# A lower bound from sets of anticommuting Pauli strings: one C–O π bond and one C–O σ bond of glycolic acid

Glycolic acid (C₂H₄O₃, SMILES OCC(=O)O, with its heavy atoms numbered from the left). Bond lengths in Å: C3–O4 1.20; C3–O5 1.33. We keep 4 electrons in 4 localized RHF/6-31G* orbitals, and freeze the other 36. Filled in the mean field: 1 = σ(C3–O5), 2 = π(C3–O4). Empty: 3 = π*(C3–O4), 4 = σ*(C3–O5). Only the repulsion integrals that round to at least 30 millihartree in size are kept, and the mean field of the others is included in h.

H = Σ h_pq E_pq + ½ Σ (pq|rs) (E_pq E_rs − δ_qr E_ps), where E_pq = a†_p↑ a_q↑ + a†_p↓ a_q↓. It is defined by these rounded integrals, in units of 10 millihartree, with h_pq = h_qp and (pq|rs) = (qp|rs) = (rs|pq). Any others are zero.
h11 = −266, h22 = −184, h33 = −156, h44 = −140, h14 = −3, h23 = −7
(11|11) = 88, (11|22) = 34, (11|33) = 47, (11|44) = 73, (22|22) = 62, (22|33) = 50, (22|44) = 39, (33|33) = 55, (33|44) = 50, (44|44) = 68
(14|14) = 17, (23|23) = 13, (34|34) = 3
(11|14) = −9, (11|23) = 9, (22|14) = 6, (22|23) = −10, (33|14) = 7, (33|23) = 3, (44|23) = 8

Proved bounds are rounded outwards, and the gaps between them come from the printed numbers. Means, estimates and other approximate numbers below are rounded one at a time, so a list of them can miss its exact total in the last digit, and one that shows as zero may just be small. The bounds and gains that are used to compare choices come from unrounded coefficients, so a proof with rounded ones can differ from them. Choices that are combined are tuned again together, so their gains do not simply add.

The aim is to bound the lowest energy E with two up and two down electrons from below, mainly by using which terms of H anticommute.

## Pauli strings

Give each spin orbital a qubit, and write a string as its 4 up qubits, a dot and its 4 down qubits. The Jordan–Wigner mapping turns an occupation into (1 − Z)/2, and a hop a†_p a_q + a†_q a_p into (XZ…ZX + YZ…ZY)/2, running from p to q. With fixed numbers of up and down electrons, exchanging X and Y in a half that has an even number of each, as all of ours do, leaves a string's mean unchanged, and so does exchanging the two halves, in a ground state that is even or odd under reversing all spins. So we may add up the coefficients of such equivalent strings, and later use whichever of them is convenient. Then E is the mean, in that ground state, of
−401.25 + 76.5 ZIII·IIII + 36.5 IZII·IIII − 10.5 IIZI·IIII − 46 IIIZ·IIII + 17 ZZII·IIII + 23.5 ZIZI·IIII + 28 ZIIZ·IIII + 22 ZIII·ZIII + 17 ZIII·IZII + 23.5 ZIII·IIZI + 36.5 ZIII·IIIZ + 18.5 IZZI·IIII + 19.5 IZIZ·IIII + 15.5 IZII·IZII + 25 IZII·IIZI + 19.5 IZII·IIIZ + 23.5 IIZZ·IIII + 13.75 IIZI·IIZI + 25 IIZI·IIIZ + 17 IIIZ·IIIZ − 7 XZIX·IIII − 6 XIZX·IIII + 11 XZZX·IIII + 9 XZZX·ZIII − 6 XZZX·IZII − 7 XZZX·IIZI + 13 IXXI·IIII − 9 ZXXI·IIII − 8 IXXZ·IIII − 9 IXXI·ZIII + 10 IXXI·IZII − 3 IXXI·IIZI − 8 IXXI·IIIZ + 17 XZZX·XZZX + 13 IXXI·IXXI + 3 IIXX·IIXX

Each string P has P² = 1, so 1 ± P = (1 ± P)²/2 is a square. Bounding every string by itself gives E ≥ −401.25 − 653.25 = −1054.5.

## A trial state

H is small enough to diagonalize numerically, so we use the ground state and its energy to choose a short trial state, allowing up to nine configurations and 36 determinants in all. For an upper bound, mix these configurations, where |2200⟩ means a†_1↑ a†_1↓ a†_2↑ a†_2↓ acting on the vacuum, and so on:
φ1 = |2200⟩
φ2 = |2020⟩
φ3 = |0202⟩
The determinant |2200⟩ has the energy −2·266 − 2·184 + 88 + 62 + 4·34 = −614. By the Slater–Condon rules, the lower triangle of ⟨φi|H + 614|φj⟩ is
φ1: 0
φ2: 13, 101
φ3: 17, 0, 252
Take ψ = 50 φ1 − 6 φ2 − 3 φ3. Then ⟨ψ|H + 614|ψ⟩ = −6996 and ⟨ψ|ψ⟩ = 2545, so E ≤ −614 − 6996/2545 ≤ −616.74.

## Using the numbers of electrons

A term c P wastes |c| + c ⟨P⟩, which we work out, like the later slacks and sums of squares, from unrounded means. In ψ, the strings with only Z waste about 303.8, because they can't all take their best signs at once, and the others waste 133.9. But the numbers of electrons are fixed, so
M↑ = ZIII·IIII + IZII·IIII + IIZI·IIII + IIIZ·IIII
is zero. So we can add ½ (M B + B M) for any B, which is the product M B without the pairs of strings that anticommute. Each string in B adds its coefficient to all its products with a single Z, so it can reduce several of them at once. We can also subtract a product (1 ± P)(1 ± P′) of commuting strings, which is a square, and wastes little if one factor nearly vanishes in ψ. We let B have a constant, each single Z and each hop with a nonzero (pq|rr), and allow every product in which P and P′ are single Z, or are ZZ that share a Z. We expect good multiples to cancel the strings whose signs are wrong for ψ, and to leave large ones with the right sign, as the next step will need those. To find the multiples, we don't use ψ, but look ahead, and tune them for a high bound together with sets of anticommuting strings of any size, with a small penalty on the products. We keep those multiples throughout, though others may suit single strings or pairs better. With multiples that were tuned numerically, together with anticommuting sets, adding
M↑ (−18.25 − 11 ZIII·IIII − 6 IZII·IIII − 10 IIZI·IIII − 13.5 IIIZ·IIII − 19.5 IIII·ZIII − 10.25 IIII·IZII − 13.75 IIII·IIZI − 17 IIII·IIIZ + 6 XZZX·IIII + 8 IXXI·IIII + 8 IIII·IXXI)
and subtracting
2.5(1 + ZIII·IIII)(1 + IIII·ZIII) + 9.75(1 + ZIII·IIII)(1 − IIII·IIZI) + 5.25(1 + IZII·IIII)(1 + IIII·IZII) + 7.75(1 + IZII·IIII)(1 − IIII·IIIZ)
leaves the constant −467 and these strings.

| string | coefficient | mean in ψ |
| --- | --- | --- |
| ZIII·IIII | 43.5 | −0.99 |
| IIZI·IIII | −19 | 0.97 |
| IIIZ·IIII | −56.5 | 0.99 |
| ZIZI·IIII | 2.5 | −0.96 |
| ZIIZ·IIII | 3.5 | −1.00 |
| ZIII·IZII | −12.75 | 0.96 |
| IZZI·IIII | 2.5 | −1.00 |
| IZII·IIZI | 1 | −1.00 |
| IIZI·IIIZ | −5.75 | 0.96 |
| XZIX·IIII | −1 | 0.00 |
| XZZX·IIII | 11 | 0.00 |
| XZZX·ZIII | 9 | 0.00 |
| XZZX·IZII | −6 | 0.00 |
| XZZX·IIZI | −7 | 0.00 |
| IXXI·IIII | 13 | 0.00 |
| ZXXI·IIII | −1 | 0.00 |
| IXXI·ZIII | −1 | 0.00 |
| IXXI·IZII | 18 | 0.00 |
| IXXI·IIZI | 5 | 0.00 |
| XZZX·XZZX | 17 | −0.12 |
| IXXI·IXXI | 13 | −0.24 |
| IIXX·IIXX | 3 | 0.00 |

The products waste about 0.3. Now the strings with only Z waste about 2.0 and the others 99.9, and bounding each by itself gives E ≥ −467 − 252 = −719.

## Pairs of anticommuting strings

Two strings anticommute when the number of places at which they have different letters, neither of them I, is odd. If all the strings in A = Σ c P anticommute with each other, their cross terms cancel and A² = Σ c². So for any r ≥ √(Σ c²), r + A ≥ (r + A)²/2r ≥ 0, and the whole set costs r in place of Σ |c|. We take r to be that root, rounded up. A small term x that joins a large term z then adds only about x²/2z. So we expect a string whose mean is small to do best with a partner that is large and already has the right sign. A large string can be divided among several sets, and it is best divided in proportion to the sizes of its partners.

Searching numerically through the 111 inequivalent pairs for the best bound, and then dropping any that add little, gives these.

| set | r | slack in ψ |
| --- | --- | --- |
| −2 IIIZ·IIII − XZIX·IIII | 2.24 | 0.25 |
| 21.6 ZIII·IIII + 11 XZZX·IIII | 24.24 | 2.79 |
| −17.6 IIIZ·IIII + 9 XZZX·ZIII | 19.77 | 2.29 |
| −11.8 IIIZ·IIII − 6 XZZX·IZII | 13.24 | 1.52 |
| −13.7 IIIZ·IIII − 7 XZZX·IIZI | 15.39 | 1.79 |
| −5.7 IIZI·IIII + 5.7 IXXI·IIII | 8.07 | 2.53 |
| 2.5 ZIZI·IIII + 2.5 IXXI·IIII | 3.54 | 1.13 |
| −13.3 IIZI·IIII + 13.2 IXXI·IZII | 18.74 | 5.82 |
| −5.75 IIZI·IIIZ + 5 IXXI·IIZI | 7.62 | 2.07 |
| 4.8 IXXI·IIII + 4.8 IZII·IXXI | 6.79 | 6.79 |
| 21.9 ZIII·IIII + 11.2 XZZX·XZZX | 24.6 | 1.53 |
| −11.4 IIIZ·IIII + 5.8 XZZX·XZZX | 12.8 | 0.80 |
| −12.75 ZIII·IZII + 13 IXXI·IXXI | 18.21 | 2.85 |
| 3.5 ZIIZ·IIII + 1.8 IIXX·IIXX | 3.94 | 0.44 |
| 2.5 IZZI·IIII + 1.2 IIXX·IIXX | 2.78 | 0.28 |

That leaves, outside any set,
IZII·IIZI − ZXXI·IIII − IXXI·ZIII
whose sizes add up to 3, with a slack of about 2.00 in ψ.
Hence E ≥ −467 − 2.24 − 24.24 − 19.77 − 13.24 − 15.39 − 8.07 − 3.54 − 18.74 − 7.62 − 6.79 − 24.6 − 12.8 − 18.21 − 3.94 − 2.78 − 3 = −651.97.

## Larger sets

The same square shows that the means of anticommuting strings obey the uncertainty relation Σ ⟨P⟩² ≤ 1. The bound above, with its best shares, would be reached if each string had the mean −c/r of its set, or ±1 outside any set. A larger set can help only if those means break the relation. Repeat the numerical search, with sets of any size. Its result includes eight larger sets. The table has the three with the largest r, and for comparison four random sets, cut to their three largest strings. The last column is what each would add alone to the pairs' bound (computed, not proved).

| source | strings | means that reach the bound | their sum of squares | the same sum in ψ | gain |
| --- | --- | --- | --- | --- | --- |
| the search | IIIZ·IIII, XZZX·ZIII, XZZX·XZZX, IIXX·IIYY | 0.89, −0.45, −0.45, −0.45 | 1.41 | 1.00 | 3.0 |
| the search | IIZI·IIII, IXXI·IZII, IXXI·IXXI, IIYY·IIXX | 0.71, −0.71, −0.71, −0.45 | 1.71 | 1.00 | 3.5 |
| the search | ZIII·IZII, XZZX·IIZI, IIII·IXXI | 0.70, 0.45, −0.71 | 1.20 | 0.93 | 0.3 |
| random | IIZI·IIII, IXXI·IIII, IIYY·IIXX | 0.71, −0.71, −0.45 | 1.20 | 0.94 | 0.4 |
| random | IIIZ·IIII, XZZX·IIII, IIXX·IIXX | 0.89, −0.45, −0.45 | 1.20 | 0.99 | 0.5 |
| random | IIZI·IIIZ, IXXI·IIII, IIZI·XZZX | 0.75, −0.71, 0.45 | 1.28 | 0.93 | 0.3 |
| random | XZZX·IIZI, ZYYI·IIII, IIZI·IXXI | 0.45, 1.00, −0.66 | 1.64 | 0.00 | 0.4 |

In full, that search gives these sets.

| set | r | slack in ψ |
| --- | --- | --- |
| 28.1 ZIII·IIII + 11 XZZX·IIII | 30.18 | 2.28 |
| 15.4 ZIII·IIII − 6 XZZX·IZII | 16.53 | 1.24 |
| −5.75 IIZI·IIIZ + 6.1 IXXI·IIII − 2.2 IIZI·XZZX | 8.67 | 3.12 |
| −6.35 ZIII·IZII − 2.4 XZZX·IIZI + 6.9 IIII·IXXI | 9.68 | 3.55 |
| IZII·IIZI − 0.3 IXXI·ZIII + 0.8 IIZI·IXXI | 1.32 | 0.32 |
| −1.8 ZIII·IZII − 0.7 XZZX·IIZI + 1.6 IZII·IXXI + IXXI·IXXI | 2.7 | 0.73 |
| −4.6 ZIII·IZII − 1.7 XZZX·IIZI + 4.2 IIZI·IXXI + 2.5 IXXI·IXXI | 6.93 | 1.90 |
| −56.5 IIIZ·IIII + 9 XZZX·ZIII + 17 XZZX·XZZX + 2 IIXX·IIYY | 59.72 | 1.62 |
| 2.5 ZIZI·IIII − XZIX·IIII − 0.7 IXXI·ZIII + 0.1 IIYY·IIXX | 2.79 | 0.38 |
| −19 IIZI·IIII + 16.4 IXXI·IZII + 9.5 IXXI·IXXI + 0.9 IIYY·IIXX | 26.86 | 6.16 |

That leaves, outside any set,
3.5 ZIIZ·IIII + 2.5 IZZI·IIII − ZXXI·IIII
whose sizes add up to 7, with a slack of about 1.00 in ψ.
Hence E ≥ −467 − 30.18 − 16.53 − 8.67 − 9.68 − 1.32 − 2.7 − 6.93 − 59.72 − 2.79 − 26.86 − 7 = −639.38.

## Result

So −639.38 ≤ E ≤ −616.74 is proved for this Hamiltonian. The window is 22.64 wide (about 226 millihartree). Diagonalizing in floating point gives E ≈ −616.82, which isn't part of the proof.

# The same method for one C–O π bond and one C–O σ bond of glycolic acid with its C3–O5 bond stretched to 1.85 Å

Glycolic acid (C₂H₄O₃, SMILES OCC(=O)O, with its heavy atoms numbered from the left), with its C3–O5 bond stretched from 1.33 to 1.85 Å. Bond lengths in Å: C3–O4 1.20. We keep 4 electrons in 4 localized RHF/6-31G* orbitals, and freeze the other 36. Filled in the mean field: 1 = σ(C3–O5), 2 = π(C3–O4). Empty: 3 = π*(C3–O4), 4 = σ*(C3–O5). Only the repulsion integrals that round to at least 30 millihartree in size are kept, and the mean field of the others is included in h.

H = Σ h_pq E_pq + ½ Σ (pq|rs) (E_pq E_rs − δ_qr E_ps), where E_pq = a†_p↑ a_q↑ + a†_p↓ a_q↓. It is defined by these rounded integrals, in units of 10 millihartree, with h_pq = h_qp and (pq|rs) = (qp|rs) = (rs|pq). Any others are zero.
h11 = −184, h22 = −178, h33 = −143, h44 = −146, h14 = −9, h23 = −2
(11|11) = 64, (11|22) = 29, (11|33) = 36, (11|44) = 54, (22|22) = 61, (22|33) = 52, (22|44) = 39, (33|33) = 56, (33|44) = 46, (44|44) = 57
(14|14) = 17, (23|23) = 14
(11|14) = −8, (11|23) = 6, (22|14) = 8, (22|23) = −10, (33|14) = 11, (44|23) = 6
(14|23) = 3

The aim is to bound the lowest energy E with two up and two down electrons from below, mainly by using which terms of H anticommute.

## Pauli strings

Give each spin orbital a qubit, and write a string as its 4 up qubits, a dot and its 4 down qubits. With fixed numbers of up and down electrons, exchanging X and Y in a half that has an even number of each, as all of ours do, leaves a string's mean unchanged, and so does exchanging the two halves, in a ground state that is even or odd under reversing all spins. So we may add up the coefficients of such equivalent strings, and later use whichever of them is convenient. Then E is the mean, in that ground state, of
−351 + 41.5 ZIII·IIII + 34.5 IZII·IIII − 12 IIZI·IIII − 13 IIIZ·IIII + 14.5 ZZII·IIII + 18 ZIZI·IIII + 18.5 ZIIZ·IIII + 16 ZIII·ZIII + 14.5 ZIII·IZII + 18 ZIII·IIZI + 27 ZIII·IIIZ + 19 IZZI·IIII + 19.5 IZIZ·IIII + 15.25 IZII·IZII + 26 IZII·IIZI + 19.5 IZII·IIIZ + 23 IIZZ·IIII + 14 IIZI·IIZI + 23 IIZI·IIIZ + 14.25 IIIZ·IIIZ − 11 XZIX·IIII − 8 XIZX·IIII + 12 XZZX·IIII + 8 XZZX·ZIII − 8 XZZX·IZII − 11 XZZX·IIZI + 10 IXXI·IIII − 6 ZXXI·IIII − 6 IXXZ·IIII − 6 IXXI·ZIII + 10 IXXI·IZII − 6 IXXI·IIIZ − 3 XXXX·IIII − 3 XYYX·IIII + 17 XZZX·XZZX + 6 XZZX·IXXI + 14 IXXI·IXXI

Bounding every string by itself gives E ≥ −351 − 546 = −897.

## A trial state

H is small enough to diagonalize numerically, so we use the ground state and its energy to choose a short trial state, allowing up to nine configurations and 36 determinants in all. For an upper bound, mix these configurations, where |↑20↓⟩ means a†_1↑ a†_2↑ a†_2↓ a†_4↓ acting on the vacuum, and so on:
φ1 = |2200⟩
φ2 = |0202⟩
φ3 = |2020⟩
φ4 = |↑↑↓↓⟩ − |↑↓↑↓⟩ − |↓↑↓↑⟩ + |↓↓↑↑⟩
φ5 = |↑20↓⟩ − |↓20↑⟩
The determinant |2200⟩ has the energy −2·184 − 2·178 + 64 + 61 + 4·29 = −483. By the Slater–Condon rules, the lower triangle of ⟨φi|H + 483|φj⟩ is
φ1: 0
φ2: 17, 109
φ3: 14, 0, 93
φ4: 12, 12, 12, 476
φ5: −2, 14, 0, 0, 130
Take ψ = 50 φ1 − 8 φ2 − 7 φ3 − φ4 + φ5. Then ⟨ψ|H + 483|ψ⟩ = −12525 and ⟨ψ|ψ⟩ = 2619, so E ≤ −483 − 12525/2619 ≤ −487.78.

## Using the numbers of electrons

A term c P wastes |c| + c ⟨P⟩, which we work out, like the later slacks and sums of squares, from unrounded means. In ψ, the strings with only Z waste about 273.6, because they can't all take their best signs at once, and the others waste 135.6. But the numbers of electrons are fixed, so
M↑ = ZIII·IIII + IZII·IIII + IIZI·IIII + IIIZ·IIII
is zero. So we can add ½ (M B + B M) for any B, which is the product M B without the pairs of strings that anticommute. With multiples that were tuned numerically, together with anticommuting sets, adding
M↑ (−2 − 6.75 ZIII·IIII − 7.75 IZII·IIII − 11.25 IIZI·IIII − 11.75 IIIZ·IIII − 15.25 IIII·ZIII − 14.75 IIII·IZII − 11.25 IIII·IIZI − 11.75 IIII·IIIZ + 8 XZZX·IIII + 6 IXXI·IIII)
and subtracting
0.75(1 + ZIII·IIII)(1 + IIII·ZIII) + 8.75(1 + ZIII·IIII)(1 − IIII·IIZI) + 0.5(1 + IZII·IIII)(1 + IIII·IZII) + 6.75(1 + IZII·IIII)(1 − IIII·IIIZ) + 2.75(1 − IIZI·IIII)(1 − IIII·IIZI) + 2.5(1 − IIIZ·IIII)(1 − IIII·IIIZ)
leaves the constant −410.5 and these strings.

| string | coefficient | mean in ψ |
| --- | --- | --- |
| ZIII·IIII | 29.25 | −0.95 |
| IZII·IIII | 24.75 | −0.96 |
| IIZI·IIII | 0.25 | 0.96 |
| IIIZ·IIII | −3.25 | 0.95 |
| ZIII·IZII | −15.5 | 0.91 |
| ZIII·IIZI | 0.25 | −0.91 |
| IZII·IIIZ | −0.25 | −0.91 |
| XZIX·IIII | −3 | 0.03 |
| XZZX·IIII | 12 | 0.03 |
| XZZX·ZIII | 8 | −0.04 |
| XZZX·IZII | −8 | −0.03 |
| XZZX·IIZI | −11 | 0.03 |
| IXXI·IIII | 10 | 0.00 |
| IXXI·ZIII | −6 | 0.00 |
| IXXI·IZII | 10 | 0.00 |
| IXXI·IIIZ | −6 | 0.00 |
| XXXX·IIII | −3 | 0.03 |
| XYYX·IIII | −3 | 0.03 |
| XZZX·XZZX | 17 | −0.30 |
| XZZX·IXXI | 6 | −0.03 |
| IXXI·IXXI | 14 | −0.27 |

The products waste about 0.6. Now the strings with only Z waste about 5.0 and the others 107.6, and bounding each by itself gives E ≥ −410.5 − 190.5 = −601.

## Pairs of anticommuting strings

Searching numerically through the 120 inequivalent pairs for the best bound, and then dropping any that add little, gives these.

| set | r | slack in ψ |
| --- | --- | --- |
| 12.55 ZIII·IIII + 12 XZZX·IIII | 17.37 | 5.85 |
| 8.3 ZIII·IIII − 8 XZZX·IZII | 11.53 | 3.91 |
| 8.4 ZIII·IIII − 8 XZZX·IIZI | 11.6 | 3.37 |
| 9.5 IZII·IIII + 10 IXXI·IIII | 13.8 | 4.65 |
| 9.55 IZII·IIII + 10 IXXI·IZII | 13.83 | 4.67 |
| 5.7 IZII·IIII − 6 IXXI·IIIZ | 8.28 | 2.80 |
| −3 XZIX·IIII − 3 XXXX·IIII | 4.25 | 4.07 |
| −3.25 IIIZ·IIII + 3.4 XZZX·XZZX | 4.71 | 0.60 |
| −5 ZIII·IZII + 5.3 XZZX·XZZX | 7.29 | 1.13 |
| 8 XZZX·ZIII + 8.3 XZZX·XZZX | 11.53 | 8.66 |
| −6 IXXI·ZIII + 6 IXXI·XZZX | 8.49 | 8.33 |
| −10.5 ZIII·IZII + 10.9 IXXI·IXXI | 15.14 | 2.67 |
| −3 XZZX·IIZI + 3.1 IXXI·IXXI | 4.32 | 3.40 |

That leaves, outside any set,
0.25 IIZI·IIII + 0.25 ZIII·IIZI − 0.25 IZII·IIIZ − 3 XYYX·IIII
whose sizes add up to 3.75, with a slack of about 3.91 in ψ.
Hence E ≥ −410.5 − 17.37 − 11.53 − 11.6 − 13.8 − 13.83 − 8.28 − 4.25 − 4.71 − 7.29 − 11.53 − 8.49 − 15.14 − 4.32 − 3.75 = −546.39.

## Larger sets

Repeat the numerical search, with sets of any size. Its result includes seven larger sets. The table has the three with the largest r, and for comparison four random sets, cut to their three largest strings. The last column is what each would add alone to the pairs' bound (computed, not proved).

| source | strings | means that reach the bound | their sum of squares | the same sum in ψ | gain |
| --- | --- | --- | --- | --- | --- |
| the search | ZIII·IIII, XZZX·ZIII, XZZX·XZZX | −0.72, −0.69, −0.72 | 1.52 | 0.99 | 3.2 |
| the search | ZIII·IZII, XZZX·IIZI, IZII·IXXI, IXXI·IXXI | 0.69, 0.69, −0.72, −0.72 | 2.00 | 0.90 | 8.5 |
| the search | ZIII·IZII, XZZX·IZII, IZII·IXXI, IXXI·IXXI | 0.69, 0.69, −0.72, −0.72 | 2.00 | 0.90 | 7.8 |
| random | IZII·IIII, IXXI·IIIZ, IXXI·XZZX | −0.69, 0.72, −0.71 | 1.50 | 0.92 | 1.3 |
| random | ZIII·IIZI, XZZX·IIII, ZIII·IXXI | −1.00, −0.69, 0.71 | 1.98 | 0.83 | 0.2 |
| random | XZZX·ZIII, IIZI·XZZX, IXXI·XZZX | −0.69, 0.69, −0.71 | 1.46 | 0.00 | 0.7 |
| random | IXXI·IZII, IIIZ·IXXI, XZZX·IXXI | −0.72, 0.72, −0.71 | 1.55 | 0.00 | 0.7 |

In full, that search gives these sets.

| set | r | slack in ψ |
| --- | --- | --- |
| 10.3 ZIII·IIII + 12 XZZX·IIII | 15.82 | 6.43 |
| 10.55 IZII·IIII + 10 IXXI·IIII | 14.54 | 4.39 |
| 2.9 ZIII·IIII − 1.5 XZIX·IIII − 3 XXXX·IIII | 4.44 | 1.56 |
| −3.25 IIIZ·IIII − 1.5 XZIX·IIII − 3 XYYX·IIII | 4.68 | 1.47 |
| 16.05 ZIII·IIII + 8 XZZX·ZIII + 17 XZZX·XZZX | 24.72 | 3.98 |
| 7.1 IZII·IIII − 6 IXXI·ZIII + 3 IXXI·XZZX | 9.77 | 2.87 |
| 7.1 IZII·IIII − 6 IXXI·IIIZ + 3 IXXI·XZZX | 9.77 | 2.87 |
| −6.5 ZIII·IZII − 8 XZZX·IZII + 4.2 IZII·IXXI + 5.9 IXXI·IXXI | 12.6 | 5.37 |
| −9 ZIII·IZII − 11 XZZX·IIZI + 5.8 IZII·IXXI + 8.1 IXXI·IXXI | 17.36 | 6.66 |

That leaves, outside any set,
0.25 IIZI·IIII + 0.25 ZIII·IIZI − 0.25 IZII·IIIZ
whose sizes add up to 0.75, with a slack of about 0.99 in ψ.
Hence E ≥ −410.5 − 15.82 − 14.54 − 4.44 − 4.68 − 24.72 − 9.77 − 9.77 − 12.6 − 17.36 − 0.75 = −524.95.

## Result

So −524.95 ≤ E ≤ −487.78 is proved for this Hamiltonian. The window is 37.17 wide (about 372 millihartree). Diagonalizing in floating point gives E ≈ −487.98, which isn't part of the proof.

# The same method for 4 electrons in 4 orbitals of glycolic acid with its C3–O5 bond stretched to 2.60 Å

Glycolic acid (C₂H₄O₃, SMILES OCC(=O)O, with its heavy atoms numbered from the left), with its C3–O5 bond stretched from 1.33 to 2.60 Å. Bond lengths in Å: C3–O4 1.20. We keep 4 electrons in 4 localized RHF/6-31G* orbitals, and freeze the other 36. Filled in the mean field: 1 = σ(C3–O5), 2 = π(C3–O4). Empty: 3 = π*(C3–O4), 4 = σ*(O4–C3–O5). Only the repulsion integrals that round to at least 30 millihartree in size are kept, and the mean field of the others is included in h.

H = Σ h_pq E_pq + ½ Σ (pq|rs) (E_pq E_rs − δ_qr E_ps), where E_pq = a†_p↑ a_q↑ + a†_p↓ a_q↓. It is defined by these rounded integrals, in units of 10 millihartree, with h_pq = h_qp and (pq|rs) = (qp|rs) = (rs|pq). Any others are zero.
h11 = −137, h22 = −173, h33 = −132, h44 = −136, h14 = 11, h23 = 3
(11|11) = 50, (11|22) = 24, (11|33) = 29, (11|44) = 41, (22|22) = 62, (22|33) = 51, (22|44) = 40, (33|33) = 56, (33|44) = 44, (44|44) = 48
(14|14) = 16, (23|23) = 14
(11|14) = 9, (11|23) = 4, (22|14) = −10, (22|23) = −11, (33|14) = −13, (44|14) = −5, (44|23) = 3

The aim is to bound the lowest energy E with two up and two down electrons from below, mainly by using which terms of H anticommute.

## Pauli strings

Give each spin orbital a qubit, and write a string as its 4 up qubits, a dot and its 4 down qubits. With fixed numbers of up and down electrons, exchanging X and Y in a half that has an even number of each, as all of ours do, leaves a string's mean unchanged, and so does exchanging the two halves, in a ground state that is even or odd under reversing all spins. So we may add up the coefficients of such equivalent strings, and later use whichever of them is convenient. Then E is the mean, in that ground state, of
−310 + 26 ZIII·IIII + 34 IZII·IIII − 13 IIZI·IIII − 5 IIIZ·IIII + 12 ZZII·IIII + 14.5 ZIZI·IIII + 12.5 ZIIZ·IIII + 12.5 ZIII·ZIII + 12 ZIII·IZII + 14.5 ZIII·IIZI + 20.5 ZIII·IIIZ + 18.5 IZZI·IIII + 20 IZIZ·IIII + 15.5 IZII·IZII + 25.5 IZII·IIZI + 20 IZII·IIIZ + 22 IIZZ·IIII + 14 IIZI·IIZI + 22 IIZI·IIIZ + 12 IIIZ·IIIZ + 13 XZIX·IIII + 10 XIZX·IIII − 20 XZZX·IIII − 9 XZZX·ZIII + 10 XZZX·IZII + 13 XZZX·IIZI + 5 XZZX·IIIZ + 9 IXXI·IIII − 4 ZXXI·IIII − 3 IXXZ·IIII − 4 IXXI·ZIII + 11 IXXI·IZII − 3 IXXI·IIIZ + 16 XZZX·XZZX + 14 IXXI·IXXI

Bounding every string by itself gives E ≥ −310 − 490 = −800.

## A trial state

H is small enough to diagonalize numerically, so we use the ground state and its energy to choose a short trial state, allowing up to nine configurations and 36 determinants in all. For an upper bound, mix these configurations, where |↑20↓⟩ means a†_1↑ a†_2↑ a†_2↓ a†_4↓ acting on the vacuum, and so on:
φ1 = |2200⟩
φ2 = |0202⟩
φ3 = |2020⟩
φ4 = |↑20↓⟩ − |↓20↑⟩
φ5 = |0022⟩
The determinant |2200⟩ has the energy −2·137 − 2·173 + 50 + 62 + 4·24 = −412. By the Slater–Condon rules, the lower triangle of ⟨φi|H + 412|φj⟩ is
φ1: 0
φ2: 16, 64
φ3: 14, 0, 96
φ4: 0, −28, 0, 80
φ5: 0, 14, 16, 0, 156
Take ψ = 50 φ1 − 13 φ2 − 7 φ3 − 4 φ4 + 2 φ5. Then ⟨ψ|H + 412|ψ⟩ = −17264 and ⟨ψ|ψ⟩ = 2754, so E ≤ −412 − 17264/2754 ≤ −418.26.

## Using the numbers of electrons

A term c P wastes |c| + c ⟨P⟩, which we work out, like the later slacks and sums of squares, from unrounded means. In ψ, the strings with only Z waste about 250.1, because they can't all take their best signs at once, and the others waste 131.6. But the numbers of electrons are fixed, so
M↑ = ZIII·IIII + IZII·IIII + IIZI·IIII + IIIZ·IIII
is zero. So we can add ½ (M B + B M) for any B, which is the product M B without the pairs of strings that anticommute. With multiples that were tuned numerically, together with anticommuting sets, adding
M↑ (−ZIII·IIII − 8.5 IZII·IIII − 10 IIZI·IIII − 11.5 IIIZ·IIII − 5.75 IIII·ZIII − 12 IIII·IZII − 13.5 IIII·IIZI − 11.5 IIII·IIIZ − 10 XZZX·IIII + 3 IXXI·IIII − 10 IIII·XZZX)
and subtracting
2.5(1 + ZIII·IIII)(1 + IZII·IIII) + 6.75(1 + ZIII·IIII)(1 + IIII·ZIII) + 4.75(1 + ZIII·IIII)(1 − IIII·IIZI) + 3.5(1 + IZII·IIII)(1 + IIII·IZII) + 3.5(1 + IZII·IIII)(1 − IIII·IIIZ) + 0.5(1 − IIZI·IIII)(1 − IIIZ·IIII) + 0.5(1 − IIZI·IIII)(1 − IIII·IIZI) + 0.5(1 − IIIZ·IIII)(1 − IIII·IIIZ)
leaves the constant −363.5 and these strings.

| string | coefficient | mean in ψ |
| --- | --- | --- |
| ZIII·IIII | 5.25 | −0.86 |
| IZII·IIII | 21 | −0.96 |
| IIZI·IIII | −6.75 | 0.96 |
| ZIZI·IIII | 3.5 | −0.83 |
| ZIII·IZII | −5.75 | 0.83 |
| ZIII·IIIZ | 3.25 | −0.98 |
| IIZI·IIIZ | −3 | 0.83 |
| XZIX·IIII | 3 | −0.11 |
| XZZX·IIII | −20 | −0.11 |
| XZZX·ZIII | −19 | 0.18 |
| XZZX·IIZI | 3 | −0.11 |
| XZZX·IIIZ | −5 | −0.18 |
| IXXI·IIII | 9 | 0.00 |
| ZXXI·IIII | −1 | 0.00 |
| IXXI·ZIII | −4 | 0.00 |
| IXXI·IZII | 11 | 0.00 |
| IXXI·IIIZ | −3 | 0.00 |
| XZZX·XZZX | 16 | −0.47 |
| IXXI·IXXI | 14 | −0.27 |

The products waste about 2.2. Now the strings with only Z waste about 3.9 and the others 95.6, and bounding each by itself gives E ≥ −363.5 − 156.5 = −520.

## Pairs of anticommuting strings

Searching numerically through the 93 inequivalent pairs for the best bound, and then dropping any that add little, gives these.

| set | r | slack in ψ |
| --- | --- | --- |
| 10.9 IZII·IIII + 9 IXXI·IIII | 14.14 | 3.66 |
| −3 IIZI·IIIZ + 3 IIII·XZIX | 4.25 | 1.44 |
| −20 XZZX·IIII − 19 ZIII·XZZX | 27.59 | 26.26 |
| 3.25 ZIII·IIIZ − 2.6 IIIZ·XZZX | 4.17 | 1.47 |
| 3 XZZX·IIZI − 2.4 IIIZ·XZZX | 3.85 | 3.97 |
| 6.3 IXXI·IZII − 4 ZIII·IXXI | 7.47 | 7.47 |
| 4.7 IXXI·IZII − 3 IIIZ·IXXI | 5.58 | 5.58 |
| 5.25 ZIII·IIII + 5.8 XZZX·XZZX | 7.83 | 0.57 |
| 3.5 ZIZI·IIII + 3.9 XZZX·XZZX | 5.25 | 0.51 |
| −5.75 ZIII·IZII + 6.3 XZZX·XZZX | 8.53 | 0.79 |
| 10.1 IZII·IIII + 8.4 IXXI·IXXI | 13.14 | 1.14 |
| −6.75 IIZI·IIII + 5.6 IXXI·IXXI | 8.78 | 0.76 |

That leaves, outside any set,
−ZXXI·IIII
whose sizes add up to 1, with a slack of about 1.00 in ψ.
Hence E ≥ −363.5 − 14.14 − 4.25 − 27.59 − 4.17 − 3.85 − 7.47 − 5.58 − 7.83 − 5.25 − 8.53 − 13.14 − 8.78 − 1 = −475.08.

## Larger sets

Repeat the numerical search, with sets of any size. Its result includes nine larger sets. The table has the three with the largest r, and for comparison four random sets, cut to their three largest strings. The last column is what each would add alone to the pairs' bound (computed, not proved).

| source | strings | means that reach the bound | their sum of squares | the same sum in ψ | gain |
| --- | --- | --- | --- | --- | --- |
| the search | ZIII·IIIZ, XZZX·IIII, ZIII·XZZX | −0.78, 0.73, 0.69 | 1.61 | 1.00 | 2.0 |
| the search | IZII·IIII, IXXI·IZII, IXXI·IXXI | −0.77, −0.84, −0.64 | 1.71 | 1.00 | 3.4 |
| the search | ZIII·IZII, XZZX·ZIII, ZIII·IXXI, XZZX·XZZX | 0.67, 0.69, 0.54, −0.74 | 1.76 | 0.94 | 2.9 |
| random | ZIII·IIII, XZZX·IIIZ, XZZX·XZZX | −0.67, 0.62, −0.74 | 1.39 | 1.00 | 0.9 |
| random | ZIZI·IIII, XZZX·IIIZ, XZZX·XZZX | −0.67, 0.62, −0.74 | 1.39 | 0.94 | 0.7 |
| random | ZIZI·IIII, IXXI·ZIII, XZZX·XZZX | −0.67, 0.54, −0.74 | 1.29 | 0.91 | 0.6 |
| random | IIZI·IIIZ, ZXXI·IIII, IIZI·XZZX | 0.71, 1.00, −0.78 | 2.11 | 0.70 | 0.7 |

In full, that search gives these sets.

| set | r | slack in ψ |
| --- | --- | --- |
| 8.7 IZII·IIII + 6.6 IXXI·IIII | 10.93 | 2.56 |
| −1.8 IIZI·IIIZ − 3 IXXI·IIIZ − 4.8 IIII·XZZX | 5.94 | 4.96 |
| 3.25 ZIII·IIIZ − 15.2 XZZX·IIII − 10.4 ZIII·XZZX | 18.71 | 15.27 |
| −1.2 IIZI·IIIZ + 2.4 IXXI·IIII + 3 IIZI·XZZX | 4.03 | 2.71 |
| 0.7 ZIII·IIII − 0.8 XZZX·ZIII + XZZX·XZZX | 1.46 | 0.24 |
| 4.55 ZIII·IIII − 5 XZZX·IIIZ + 5.9 XZZX·XZZX | 8.98 | 3.19 |
| −5.75 ZIII·IZII − 7.8 XZZX·ZIII − 4 ZIII·IXXI + 9.1 XZZX·XZZX | 13.89 | 3.41 |
| 12.3 IZII·IIII + 5.8 IXXI·IZII + 7.3 IXXI·IXXI | 15.44 | 1.62 |
| −6.75 IIZI·IIII + 3.1 IXXI·IZII + 4 IXXI·IXXI | 8.44 | 0.86 |
| 3.5 ZIZI·IIII + 3 XZIX·IIII + 2.1 IXXI·IZII + 2.7 IXXI·IXXI | 5.75 | 1.79 |

That leaves, outside any set,
−ZXXI·IIII
whose sizes add up to 1, with a slack of about 1.00 in ψ.
Hence E ≥ −363.5 − 10.93 − 5.94 − 18.71 − 4.03 − 1.46 − 8.98 − 13.89 − 15.44 − 8.44 − 5.75 − 1 = −458.07.

## Result

So −458.07 ≤ E ≤ −418.26 is proved for this Hamiltonian. The window is 39.81 wide (about 398 millihartree). Diagonalizing in floating point gives E ≈ −418.39, which isn't part of the proof.